Consistent marginals for the spin-1 XXZ comb

Each cell n ∈ ℤ has spins aₙ and bₙ of length 1 (ħ = 1), and

H = Σₙ [aˣₙaˣₙ₊₁ + aʸₙaʸₙ₊₁ + 0.25 aᶻₙaᶻₙ₊₁ + 0.5 (aˣₙbˣₙ + aʸₙbʸₙ) + 0.125 aᶻₙbᶻₙ].

Bound the ground-state energy per cell, e, by requiring a cluster's density matrix to look translation invariant.

Gaps and percentages come from the printed, rounded numbers, unless stated otherwise.

On the consecutive sites a₁, b₁, a₂, b₂, a₃ (written a₁…a₃), sharing each term equally among its copies gives

K = (1/2) (aˣ₁aˣ₂ + aʸ₁aʸ₂ + aˣ₂aˣ₃ + aʸ₂aʸ₃) + (1/8) (aᶻ₁aᶻ₂ + aᶻ₂aᶻ₃) + (1/4) (aˣ₁bˣ₁ + aʸ₁bʸ₁ + aˣ₂bˣ₂ + aʸ₂bʸ₂) + (1/16) (aᶻ₁bᶻ₁ + aᶻ₂bᶻ₂),

whose translates add up to H. The lowest sectors of K begin at −1.78001 for total Sᶻ = 0 (51 states), −1.736 for ±1 (45) and −1.587 for ±2 (30). So e ≥ −1.7801 (bounds are verified and rounded outwards). Averaged over translations, the true state has the same reduced density matrix (marginal) on a₁b₁a₂ and a₂b₂a₃, and minimizing ⟨K⟩ under that condition raises the bound to −1.7351. To see what matters, each row below requires one more operator to have the same mean on all its copies in the cluster. Each was picked for its gain and simplicity, from up to 13 tried at that step.

operator | copies' means in the previous optimal density matrix | e ≥ | part of the full gain so far | lost if only this row is dropped (from unrounded values)
aᶻₙbᶻₙ(aᶻₙ₊₁)² | −0.13, −0.01 | −1.7611 | 42% | 4%
bᶻₙaᶻₙ₊₁ | 0.001, −0.063 | −1.7568 | 52% | 40%
aˣₙbˣₙ(aᶻₙ₊₁)² + aʸₙbʸₙ(aᶻₙ₊₁)² | −0.57, −0.48 | −1.7495 | 68% | 24%
aˣₙbˣₙ + aʸₙbʸₙ | −1.139, −1.080 | −1.7454 | 77% | 9%
(bᶻₙ)² | 0.52, 0.42 | −1.7434 | 82% | 7%
aᶻₙaᶻₙ₊₁ | −0.136, −0.196 | −1.7410 | 87% | 6%
aˣₙaˣₙ₊₁ + aʸₙaʸₙ₊₁ | −1.141, −1.124 | −1.7397 | 90% | 3%

The multipliers of these conditions add terms that cancel between translates. Rounded, they give the certificate

K′ = 0.34 (aˣ₁aˣ₂ + aʸ₁aʸ₂) + 0.66 (aˣ₂aˣ₃ + aʸ₂aʸ₃) + 0.34 aᶻ₁aᶻ₂ − 0.09 aᶻ₂aᶻ₃ + 0.12 (aˣ₁bˣ₁ + aʸ₁bʸ₁) + 0.38 (aˣ₂bˣ₂ + aʸ₂bʸ₂) + 0.0625 aᶻ₁bᶻ₁ + 0.0625 aᶻ₂bᶻ₂ + 0.18 aᶻ₁bᶻ₁(aᶻ₂)² − 0.18 aᶻ₂bᶻ₂(aᶻ₃)² + 0.34 bᶻ₁aᶻ₂ − 0.34 bᶻ₂aᶻ₃ − 0.2 [aˣ₁bˣ₁(aᶻ₂)² + aʸ₁bʸ₁(aᶻ₂)²] + 0.2 [aˣ₂bˣ₂(aᶻ₃)² + aʸ₂bʸ₂(aᶻ₃)²] + 0.04 (bᶻ₁)² − 0.04 (bᶻ₂)².

The lowest sectors of K′ begin at −1.74002 for total Sᶻ = 0, −1.739 for ±1 and −1.705 for ±2. So e ≥ −1.7401. The last row's −1.7397 uses the multipliers before rounding, and the full −1.7351 uses all the conditions, in separate certificates.

Matrix-product states of bond dimension χ give e ≤ −1.648 (χ = 2), −1.661 (χ = 4) and −1.664 (χ = 8 to 32). The best product state found has −1.500, so the correlation energy is about 0.164. The table's three lower bounds impose no condition, equal means for the terms of H, and equal marginals. The gap from the third to −1.664 is given relative to the correlation energy.

best cluster tried of each length | states | no condition | terms of H | marginals | gap | time
a₁b₁a₂ | 27 | −1.955 | −1.955 | −1.951 | 175% | 0.04 s
a₁…b₂ | 81 | −1.891 | −1.891 | −1.891 | 138% | 0.06 s
a₁…a₃ | 243 | −1.7801 | −1.764 | −1.7351 | 43% | 0.2 s
a₁…b₃ | 729 | −1.759 | −1.747 | −1.723 | 36% | 1 s

Hence −1.723 ≤ e ≤ −1.664. The lower bound comes from the marginals on a₁…b₃, by a separate certificate that is not printed. On a₁…b₃, operators outside H close 29% of the gap left at −1.747.

uncertified mean | optimum on 5 spins | on 6 | trial state
aˣₙaˣₙ₊₁ + aʸₙaʸₙ₊₁ | −1.133 | −1.117 | −1.067
aᶻₙaᶻₙ₊₁ | −0.157 | −0.151 | −0.149
aˣₙbˣₙ + aʸₙbʸₙ | −1.096 | −1.099 | −1.088
aᶻₙbᶻₙ | −0.120 | −0.146 | −0.133
aᶻₙbᶻₙ(aᶻₙ₊₁)² | −0.051 | −0.067 | −0.064
bᶻₙaᶻₙ₊₁ | −0.051 | −0.025 | −0.010
aˣₙbˣₙ(aᶻₙ₊₁)² + aʸₙbʸₙ(aᶻₙ₊₁)² | −0.529 | −0.536 | −0.537
(bᶻₙ)² | 0.428 | 0.436 | 0.470

The optimum has entropy 0.49 bits on a₁…a₃ but 1.91 on a₁b₁a₂, a drop that no translation-invariant state can have. On a₁…b₃ the drop is 1.9 bits.

With coefficient g on O = aᶻₙbᶻₙ, equal marginals within a₁…b₃ and freshly optimized trial states with χ ≤ 16 give:

g | e ≥ | e ≤ | product state | gap | ⟨O⟩ at the optimum | in the trial state
0.0625 | −1.714 | −1.656 | −1.500 | 37% | −0.134 | −0.121
0.125 | −1.723 | −1.664 | −1.500 | 36% | −0.146 | −0.133
0.1875 | −1.732 | −1.673 | −1.500 | 34% | −0.158 | −0.146
0.25 | −1.743 | −1.682 | −1.500 | 34% | −0.170 | −0.158
0.375 | −1.765 | −1.704 | −1.500 | 30% | −0.196 | −0.184